Stark shift of 3,5-difluoroaniline at 8 kV/cm

Treat 3,5-difluoroaniline (SMILES Nc1cc(F)cc(F)c1) as a rigid rotor with principal axes a, b and c, ignoring nuclear spin and any torsion or inversion (whose tunnelling can average away a component of a real dipole). Its calculated dipole (B3LYP/def2-SVPD) is 0.04 D along the a axis, 3.26 D along the b axis and 0.75 D along the c axis. With no angular momentum about the field, a state is a function of the field's direction n = (x, y, z) in the frame (a, b, c). In GHz, with its rounded rotational constants, a coupling of 0.5034 per D·kV/cm and L = −i n×∇ on the unit sphere,

H = 1.795 L_x² + 1.743 L_y² + 0.8849 L_z² − 0.2x − 13.1y − 3z.

Bound its lowest eigenvalue E, and how well 8 kV/cm orients the dipole. All claims are about this model, not about experiment.

Bounds, including derived ones and any figure marked "at least", are rounded outwards (lower ones down, upper ones up), and the field term's minimum is rounded down. Gaps and percentages come from the printed bounds.

The field term alone gives E ≥ −13.4407. To use the kinetic energy, take Barta's bound E ≥ min Hψ/ψ with ψ = exp(k·n). The linear part of this local energy is (2.6279k_x − 0.2)x + (2.6799k_y − 13.1)y + (3.538k_z − 3)z, and the rest is −1.795(n×k)_x² − 1.743(n×k)_y² − 0.8849(n×k)_z². Cancelling the linear part, with k ≈ (0.0761, 4.89, 0.848), proves E ≥ −44.2, worse than before. The better choice k = (0, 1.7, 0.35) has

Hψ/ψ ≈ −0.2x − 8.5442y − 1.7617z − 2.7709x² − 0.2199y² + 2.1361yz − 5.1876z².

Add 5.41(x² + y² + z² − 1), which is zero, and complete the squares:

2.639(x − 0.03789)² + 5.19(y + 0.2058z − 0.8231)² + 0.002671(z − 0.6504)² − 8.9314.

Done in exact fractions, this gives E ≥ −8.932.

From above, k = (0.03, 2.2, 0.44) has |⟨n⟩| = coth 2|k| − 1/(2|k|) = 0.777414, with |k| = 2.24377, and energy (0.777414/2.24377)(1.31395·0.03² + 1.33995·2.2² + 1.769·0.44² − 0.2·0.03 − 13.1·2.2 − 3·0.44). Hence E ≤ −8.078.

For a convergent ladder, keep the spherical harmonics up to J, and within the rest replace the field term by its minimum, about −13.4407. That lowers H and leaves only shell J + 1 coupled; higher shells lie above 0.8849(J + 2)(J + 3) − 13.4407. At J = 0 the coupled levels solve E = −0.2²/[3(−10.81 − E)] − 13.1²/[3(−10.76 − E)] − 3²/[3(−9.90 − E)], and the bound is the least of all these.

J | lower | Ritz (upper) | gap/|E| | time
0 | −15 | 0 | 185% | 5 ms
1 | −11.3 | −6.5 | 59% | 6 ms
2 | −8.48 | −7.91 | 7.0% | 5 ms
3 | −8.138 | −8.110 | 0.34% | 5 ms
4 | −8.12600 | −8.12520 | 0.0098% | 7 ms
5 | −8.125746 | −8.125731 | 0.00018% | 7 ms
6 | −8.1257424 | −8.1257421 | 3.7×10⁻⁶% | 10 ms

So the exponentials miss E by 9.9% from below and 0.59% from above, and the ladder passes them at J = 2 and J = 3. Second-order perturbation theory, −(0.2²/2.6279 + 13.1²/2.6799 + 3²/3.538)/3 = −22.2, is too low by at least 14. Harmonic libration about the field, with quanta 4.994 and 6.946, gives half their sum less 13.4407, or −7.471, too high by at least 0.65. Taken alone, the dipole along a gives [−0.0050667, −0.0050666], the dipole along b gives [−7.8957, −7.8956] and the dipole along c gives [−0.73838, −0.73837]; their sum is too low by at least 0.51.

E is concave in the field, and its slope against the relative field is −√(0.2² + 13.1² + 3²)⟨cos⟩, for the angle between dipole and field. At 7.92 and 8.08 kV/cm it is at least −8.02149 and −8.23016, against at most −8.12574 midway. So (−8.02149 + 8.12574)/0.01 ≤ √(0.2² + 13.1² + 3²)⟨cos⟩ ≤ (−8.12574 + 8.23016)/0.01, and for 3,5-difluoroaniline ⟨cos⟩ lies in [0.7756, 0.7769]. The last Ritz state has ⟨n⟩ = (0.012, 0.762, 0.151), uncertified, for a dipole along (0.015, 0.975, 0.223). The next eigenvalue of this H, 2.6279 above E without a field, lies in [−2.585121, −2.585116] by the last row's matrices, which is 5.54062 to 5.54063 above it.

Gaps and ratios use the printed bounds unless stated. Intermediate decimals and uncertified values are each rounded from full precision. The comparisons with E use the table's best bounds, which are tighter than the worked exponentials'.